Local energies of the spin-(1, ½) XXZ bond-alternating chain with single-ion anisotropy

Each cell n ∈ ℤ has spins aₙ and bₙ of lengths 1 and ½ (ħ = 1), and

H = Σₙ [aˣₙbˣₙ + aʸₙbʸₙ + 0.5 aᶻₙbᶻₙ + 0.75 (bˣₙaˣₙ₊₁ + bʸₙaʸₙ₊₁) + 0.375 bᶻₙaᶻₙ₊₁ − 0.5 (aᶻₙ)²].

Bound the ground-state energy per cell, e, by Barta's inequality with Jastrow functions.

Bounds are rounded outwards (lower ones down, upper ones and ⟨H⟩ up). Gaps come from the printed bounds.

Turning every aₙ by π about z leaves no positive off-diagonal element. The ground state is then nonnegative, so for any ψ > 0, e is an average of the local energy Hψ/ψ per cell over configurations, and at least its minimum. For spins of length s and z component m, put ψ = φ Π √binomial(2s, s + m). A step from m to m ± 1 then contributes s ∓ m in place of a square root. A pattern lists the sites in the order a₁, b₁, a₂, … and repeats. In patterns, +, 0 and − are m = 1, 0 and −1.

For φ = 1 the local energy is −0.0625 on +↑, −2.6875 on +↓, −0.875 on 0↑, −1.375 on +↑+↓, −1.78125 on +↓0↓ and −1.5625 on +↓−↑, and a search of all patterns finds nothing lower than −2.6875.

For φ = Πₙ u^((aᶻₙ)²), lowering aᶻₙ and raising bᶻₙ multiplies φ by u^(−2aᶻₙ + 1); lowering bᶻₙ and raising aᶻₙ₊₁, by u^(2aᶻₙ₊₁ + 1) (with the values before the move).

pattern | local energy | at u = 2
+↑ | −0.0625 | −0.0625
+↓ | −0.9375 − 1.75u⁻¹ | −1.8125
0↑ | −0.875u | −1.7500
+↑+↓ | −0.5 − 0.875u⁻¹ | −0.9375
+↓0↓ | −0.46875 − 0.875u⁻¹ − 0.4375u | −1.7813

Each piece of the local energy depends on at most two consecutive spins, so a configuration is a path through overlapping words, and the lowest is a cycle. The table shows a few, including the lowest from a search of them all, the pattern +↓, so e ≥ −1.8125.

For φ = Πₙ u^((aᶻₙ)²) v^(2 aᶻₙbᶻₙ) w^(2 bᶻₙaᶻₙ₊₁), lowering aᶻₙ and raising bᶻₙ multiplies φ by u^(−2aᶻₙ + 1) v^(2aᶻₙ − 1) w^(−2bᶻₙ₋₁ + 2aᶻₙ₊₁); lowering bᶻₙ and raising aᶻₙ₊₁, by u^(2aᶻₙ₊₁ + 1) v^(−2aᶻₙ + 2bᶻₙ₊₁) w^(−2aᶻₙ₊₁ − 1).

pattern | local energy | at u = 6/5, v = 7/9, w = 6/7
+↑ | −0.0625 | −0.0625
+↓ | −0.9375 − u⁻¹vw³ − 0.75u⁻¹v³w | −1.59772
0↑ | −0.5uv⁻¹w − 0.375uvw⁻¹ | −1.0696
+↑+↓ | −0.5 − 0.875u⁻¹vw | −0.9861
+↑−↓ | −0.4375 − 0.75u⁻¹v⁻³w | −1.5761
+↓−↑ | −0.5625 − u⁻¹vw⁻³ | −1.5917
0↑0↓ | −0.875uv⁻¹w⁻¹ | −1.5750

With words of four spins, the search finds no cycle below the pattern +↓, so e ≥ −1.5978.

A matrix-product state of bond dimension 32 gives e ≤ −1.4244. Each row below optimizes one factor for every product of z components of its type and of even degree. Distances count places in the order above. The factors printed above were simplified, so a row of the same type can do better. A gap is the distance to −1.4244 as a fraction of that bound's depth below the infinite-temperature energy of −1/3.

products | factors | e ≥ | gap | some lowest patterns | ⟨H⟩ in ψ | time
one site | 1 | −1.792 | 34% | 0↑, −↑ | −1.093 | 0.01 s
pairs, distance ≤ 1 | 3 | −1.589 | 15% | −↑, +↑−↓, +↓−↑ | −1.357 | 0.02 s
pairs, distance ≤ 2 | 5 | −1.510 | 7.8% | −↑, +↑−↓, +↓−↑ | −1.354 | 0.02 s
pairs, distance ≤ 3 | 7 | −1.502 | 7.1% | +↓, −↑, +↑−↓ | −1.382 | 0.04 s
pairs, distance ≤ 4 | 9 | −1.488 | 5.8% | +↓, −↑, 0↑0↓ | −1.385 | 0.2 s
degree ≤ 4, distance ≤ 2 | 9 | −1.478 | 4.9% | +↓, 0↓, −↑ | −1.374 | 0.07 s
degree ≤ 4, distance ≤ 3 | 19 | −1.458 | 3.1% | +↓, −↑, +↓+↓0↑ | −1.399 | 0.3 s

So local energies and that state give −1.458 ≤ e ≤ −1.4244. The lower bound comes from the optimized factors of the row “degree ≤ 4, distance ≤ 3”, by a separate certificate that is not printed. For comparison, locally translation-invariant density matrices on seven spins give e ≥ −1.4269 (1 s), a gap of 0.0025, which is 13 times narrower than the 0.0336 of local energies. Altogether, with those density matrices, −1.4269 ≤ e ≤ −1.4244.